A Delsarte–Yudin test of the vectors with 4 nonzero entries ±1 in 5 dimensions as a ground state of 1/r² on S⁴

N = 80 classical particles lie on the unit sphere in ℝ⁵, and r is the chord between two. The energy E sums 1/r² over all 3160 pairs, and E₀ is its minimum. The candidate is the vectors in ℝ⁵ with 4 entries ±1 and any others 0, normalized.

Bounds are rounded outwards (lower ones down, upper ones up). Unlike other decimals, differences from a bound (also as percentages) use its printed value, and shares of the slack are rounded so that they add up.

A vector that shares j nonzero positions with a given one, i of them with the opposite sign, can be chosen in C(4, j) C(j, i) C(1, 4 − j) 2^(4 − j) ways, and the inner product is (j − 2i)/4.

With t = x·y = 1 − r²/2, a pair has f(t) = 1/(2 − 2t). The zonal polynomials of S⁴ are P₁ = t, P₂ = (5t² − 1)/4, P₃ = (7t³ − 3t)/4, P₄ = (21t⁴ − 14t² + 1)/8, P₅ = (33t⁵ − 30t³ + 5t)/8, P₆ = (429t⁶ − 495t⁴ + 135t² − 5)/64, P₇ = (715t⁷ − 1001t⁵ + 385t³ − 35t)/64, … Decimals are calculated from unrounded values, and then rounded.
t | partners n | f | P₂ | P₃ | P₄ | P₅
−1 | 1 | 1/4 | 1 | −1 | 1 | −1
−3/4 | 8 | 2/7 | 29/64 | −45/256 | −59/2048 | 1101/8192
−1/2 | 4 | 1/3 | 1/16 | 5/32 | −19/128 | 7/256
−1/4 | 24 | 2/5 | −11/64 | 41/256 | 53/2048 | −833/8192
0 | 6 | 1/2 | −1/4 | 0 | 1/8 | 0
1/4 | 24 | 2/3 | −11/64 | −41/256 | 53/2048 | 833/8192
1/2 | 4 | 1 | 1/16 | −5/32 | −19/128 | −7/256
3/4 | 8 | 2 | 29/64 | 45/256 | −59/2048 | −1101/8192
So E/N = ½ Σ n f = 22037/840. The candidate's structure factors S_k = 1 + Σ n P_k are S₁ = 0, S₂ = 0, S₃ = 0, S₄ = 75/32, S₅ = 0, S₆ = 3971/4096, S₇ = 0, S₈ = 24375/131072, so it's a 3-design. Any configuration's S_k are sums of squares, and for h = Σ c_k P_k,
2E/N = 80c₀ − h(1) + Σ n (f − h) + Σ_(k≥1) c_k S_k.
A bound needs h ≤ f and c₁, c₂, … ≥ 0.

In an ideal 7-design, the 79 partners would have Σt = −1, Σt² = 15, Σt³ = −1, Σt⁴ = 41/7, Σt⁵ = −1, Σt⁶ = 59/21, Σt⁷ = −1. Gauss quadrature puts them at the roots of 63t⁴ + 42t³ − 28t² − 14t + 1, that is at −0.8576, −0.4777, 0.0641, 0.6046, with weights 4.14, 22.42, 34.12, 18.32. Let h touch f nearby. The divided differences of f at −4/5, −4/5, −1/2, −1/2, 0, 0, 3/5, 3/5 start, order by order, with 5/18, 25/162, 25/243, 50/729, 50/729, 50/729, 125/729, 625/1458.
Newton's products expand as
t + 4/5 = 4/5 + P₁
(t + 4/5)² = 21/25 + (8/5) P₁ + (4/5) P₂
(t + 4/5)²(t + 1/2) = 37/50 + (327/175) P₁ + (42/25) P₂ + (4/7) P₃
(t + 4/5)²(t + 1/2)² = 2603/3500 + (377/175) P₁ + (947/375) P₂ + (52/35) P₃ + (8/21) P₄
(t + 4/5)²(t + 1/2)²t = 377/875 + (3077/2100) P₁ + (832/375) P₂ + (3739/1925) P₃ + (104/105) P₄ + (8/33) P₅
(t + 4/5)²(t + 1/2)²t² = 3077/10500 + (559/525) P₁ + (2502/1375) P₂ + (3744/1925) P₃ + (3158/2275) P₄ + (104/165) P₅ + (64/429) P₆
(t + 4/5)²(t + 1/2)²t²(t − 3/5) = 1949/52500 + (20107/115500) P₁ + (8422/20625) P₂ + (79774/125125) P₃ + (24098/34125) P₄ + (466/825) P₅ + (128/429) P₆ + (64/715) P₇
So h = 139849/204120 + 0.95254 P₁ + (121483/120285) P₂ + (71441/81081) P₃ + (126335/199017) P₄ + (8825/24057) P₅ + (16000/104247) P₆ + (4000/104247) P₇. The slack f − h = (625/1458)(t + 4/5)²(t + 1/2)²t²(t − 3/5)²/(1 − t) is nonnegative on [−1, 1). Hence E₀/N ≥ (80c₀ − h(1))/2 = (80 × 139849/204120 − 85/18)/2, and
25.04 ≤ E₀/N ≤ 26.24.

These bounds differ by 1.20, which is 35% of the 3.39 saved over random positions. Of the slack, 0.2% comes from t = −1, under 0.1% from t = −3/4, 0.3% from t = −1/4, 2.7% from t = 1/4, 0.6% from t = 1/2, 27.4% from t = 3/4, 62.5% from S₄ and 6.3% from S₆. The candidate is not a ground state: numerical descent reaches a verified E/N ≤ 25.09, which is below the candidate's E/N by 1.14, or 95% of the gap. So 25.04 ≤ E₀/N ≤ 25.09.

Lower degrees give 19.5 (degree 1, contacts at −0.013), 21.7 (degree 2, contacts at −1, 0.179), 23.7 (degree 3, contacts at −0.463, 0.409), 24.4 (degree 4, contacts at −1, −0.289, 0.494), 24.9 (degree 5, contacts at −0.677, −0.061, 0.572) and 25.0 (degree 6).